The vertical singlet–triplet gap of 1H-1,2,4-triazole, by partitioning

1H-1,2,4-Triazole, C₂H₃N₃, is the planar ring NH–N–CH–N–CH, numbered 1 to 5 in that order. The ring atoms lie on a circle in the yz plane, with z pointing from its centre to N1 and numbers increasing from +z towards +y, and outside bonds are radial. It has N1–N2 = 1.33, N2–C3 = 1.32, C3–N4 = 1.36, N4–C5 = 1.31, C5–N1 = 1.37, N–H = 1.01 and C–H = 1.09 Å. Ĥ is the Coulomb Hamiltonian of 6 π electrons (30 more are frozen) in 5 orbitals: π₁² π₂² π₃² of Hartree–Fock (RHF) in cc-pVDZ, and the 2 virtual π combinations closest to the STO-3G space. Its rounded integrals define a finite-basis problem, not the continuum one. Energies are in mEh, with totals counted from E(RHF) = −240.814 Eh. The Fock levels are π₁ −632 (39% on N1), π₂ −413 (46% on N4), π₃ −366 (37% on N2), π₄ 245 (34% on C5) and π₅ 326 (37% on C3). Percentages are uncertified weights of orbitals on atoms and, below, of vectors in excitations i → a of the RHF determinant (only the largest are listed). The active orbitals are then relaxed to minimize the mean energy of the two states below (CASSCF), and keep their names.

Bound G = E(triplet) − E(singlet) between the lowest states of each spin in these orbitals (labels in Cs), from growing sets of perturbatively selected configurations. Bounds are rounded outwards. Widths are taken from the printed bounds; other table entries, intermediate steps and diagnostics use unrounded values.

As an exception, the bounds on G come from the printed bounds on the two energies. The Ritz bound U is rounded up.

Each set starts from the heaviest configuration in its spin's lowest state, as found by an untimed diagonalization. The kept configurations give a Ritz bound U, with residual r. Replacing Ĥ's block among the others by anything smaller gives a lower bound, as a small Schur complement. Two choices are a flat floor q, and a scaled diagonal U + κ(D − U), with D each configuration's mean energy. The best q and κ are found from that whole block, and proved by Cholesky factorizations. For small r, the scaled bound is usually about U − e₂/κ, where e₂ = Σr²/(D − U) is the second-order correction.

The singlet (50 ¹A′ states) starts from RHF's occupations. Its largest second-order terms are 13.9 (π₃² → π₄²), 9.50 (π₂ π₃ → π₄ π₅) and 7.55 (π₂² → π₅²). With a residual norm of 213.50 and q = 220, the flat bound is 111.34 − √(108.66² + 213.50²) ≈ −128.3.
kept | ms | U | ‖r‖ | q | flat bound | e₂ | κ | scaled bound | state that limits κ
1 | 2 | 2.7 | 214 | 220 | −128.3 | 56.3 | 0.39 | −104.2 | 26% π₂ → π₄
2 | 1 | −10.8 | 194 | 226 | −119.6 | 41.6 | 0.41 | −93.5 | 32% π₂ → π₄
5 | 1 | −27.2 | 158 | 262 | −97.9 | 24.7 | 0.49 | −73.6 | 22% π₂ → π₄
9 | 1 | −41.9 | 113 | 272 | −81.7 | 11.4 | 0.54 | −63.1 | 22% π₂ → π₄
15 | 1 | −51.7 | 57.9 | 294 | −62.4 | 2.97 | 0.61 | −56.9 | 24% π₃ → π₄
22 | 2 | −53.7 | 38.1 | 400 | −57.3 | 0.990 | 0.71 | −55.3 | 27% π₃ → π₅
With 15 kept, the scaled bound is 1.9 under the uncertified −54.973, and the flat one 7.4. Plain U − e₂ is no bound: with 1 kept it gives −53.6, above that −54.973.

The triplet (45 ³A′ states) starts from π₃ → π₄. Left outside is a state that is 57% π₂ → π₄, too low for a useful κ. With a residual norm of 178.35 and q = 180, the flat bound is 182.97 − √(2.97² + 178.35²) ≈ 4.5.
kept | ms | U | ‖r‖ | q | flat bound | e₂ | κ | scaled bound | state that limits κ
1 | 0.7 | 186.0 | 178 | 180 | 4.5 | – | – | – | 57% π₂ → π₄
2 | 1 | 178.9 | 176 | 200 | 13.4 | 52.9 | 0.14 | 42.6 | 67% π₂ → π₄
4 | 1 | 160.2 | 159 | 210 | 23.8 | 33.0 | 0.29 | 79.0 | 80% π₂ → π₄
8 | 1 | 145.8 | 135 | 219 | 30.6 | 22.5 | 0.39 | 91.9 | 76% π₂ → π₄
13 | 1 | 135.5 | 97.9 | 221 | 47.1 | 12.0 | 0.44 | 103.9 | 75% π₂ → π₄
20 | 1 | 127.5 | 70.0 | 519 | 112.7 | 5.17 | 0.72 | 118.9 | 19% π₂ π₃ → π₄²
With 13 kept, the scaled bound is 18 under the uncertified 121.720, and the flat one 75. Plain U − e₂ is no bound: with 2 kept it gives 126.0, above that 121.720. Ignoring the signs outside the kept 13, as Gershgorin's discs do, would cut κ from 0.44 to 0.01.

Row by row, with the better lower bound, G lies in [1.8, 290.2], [53.4, 272.4], [106.2, 233.8], [133.8, 208.9], [155.6, 192.4] and [172.6, 182.8]. The last is [4.69, 4.98] eV, with a width of 5.8% of the uncertified |G| = 176.7 mEh. In this space the singlet is lower, as row 1 is the first to show.